The transverse-field Ising model on a polyhedron of 4 triangles and 3 quadrilaterals, at Γ = 1

With Pauli matrices on 7 sites, H = C − Γ Σ Xᵢ and C = Σ J ZᵢZⱼ over 12 bonds:
J = 1 on 1–2, 1–4, 1–7, 2–3, 2–6, 3–4, 3–5, 4–5, 4–7, 5–6, 5–7, 6–7
Bound the lowest energy E₀.

Bounds are rounded outwards (lower ones down, upper ones up), and the values g(b) are rounded down before they are summed. Errors come from the printed bounds.

C is least, −6, in 8 configurations, such as {1,3,6} down, which frustrates 4–5, 4–7, 5–7. So −6 − 7×1 = −13 ≤ E₀ ≤ −7, the energy with every X = 1. Give each site half of its bonds' energy, of size at most ½Σ|J|. Xᵢ anticommutes with that, so E₀ ≥ −4×√(1² + 1.5²) − 3×√(1² + 2²) ≥ −13.920. That ignores frustration. Sharing out only 0.35C, and bounding the rest by C's minimum, E₀ ≥ −0.65×6 − 4×√(1² + 0.525²) − 3×√(1² + 0.7²) ≥ −12.080.

No off-diagonal element is positive, so E₀ ≥ min Hψ/ψ over configurations, for any ψ > 0 (Barta). Take ψ = r^(C/2) with r = 0.715. If flipping site i raises C by 2bᵢ, then Hψ/ψ = Σ g(bᵢ) with g(b) = −b/2 − 0.715ᵇ, which is at least −2.262 at b = 4, −1.866 at 3, −1.512 at 2, −1.215 at 1, −1 at 0, −0.899 at −1, −0.957 at −2, −1.236 at −3, −1.827 at −4. The worst configuration at each value of C:
C | configurations | down spins of the worst | Hψ/ψ
−6 | 8 | {1,3,6} | 4g(3) + 3g(0) ≥ −10.464
−4 | 18 | {1,3,5} | g(3) + 2g(2) + 2g(1) + g(0) + g(−1) ≥ −9.219
−2 | 24 | {2,4} | g(4) + g(3) + 2g(1) + g(−1) + 2g(−2) ≥ −9.371
0 | 32 | {1,3} | 2g(3) + g(1) + g(0) + 2g(−2) + g(−3) ≥ −9.097
2 | 24 | {1,4} | g(2) + g(1) + g(0) + 2g(−1) + g(−2) + g(−3) ≥ −7.718
4 | 12 | {4} | g(4) + 2g(−1) + 2g(−2) + 2g(−3) ≥ −8.446
6 | 8 | {2} | g(3) + 3g(−1) + 3g(−4) ≥ −10.044
12 | 2 | {} | 4g(−3) + 3g(−4) ≥ −10.425
So Barta's bound is E₀ ≥ −10.464.

The eigenvector certifies −9.36145 ≤ E₀ ≤ −9.36144. It has mean X ≈ 0.73, and weight ≈ 0.54 on the 8 minima of C. Optimized Barta and Rayleigh bounds, with sizes counted after symmetry, and errors from that upper end relative to the 2.36144 that it gains below −7:
  log ψ ∝ C (1 parameter): −10.460 (47%) and −9.230 (5.6%)
  a weight per bond (3 parameters): −10.044 (29%) and −9.301 (2.6%)
  + ZᵢZⱼ at distance 2 (6 parameters): −9.555 (8.2%) and −9.3547 (0.29%)
  + any function of each bᵢ (10 parameters): −9.427 (2.8%) and −9.3592 (0.095%)
Minimizing ⟨H⟩ subject only to ⟨O†O⟩ ≥ 0 needs no enumeration. It gives −9.696 (14%; 21 moments) with O spanned by 1 and single Paulis, −9.696 (14%; 40 moments) with bond ZZ too and −9.375 (0.57%; 195 moments, 0.1 s) with all bond strings.

The two simple lower bounds at other fields, each retuned, with wC shared out among the sites and the rest bounded by C's minimum:
Γ | w | anticommutation ≥ | r | Barta ≥ | E₀ ≤
0.25 | 0.1 | −7.53 | 0.51 | −6.89 | −6.52
3 | 1 | −24.24 | 0.8641 | −22.75 | −21.89
10 | 1 | −71.05 | 0.953 | −70.63 | −70.28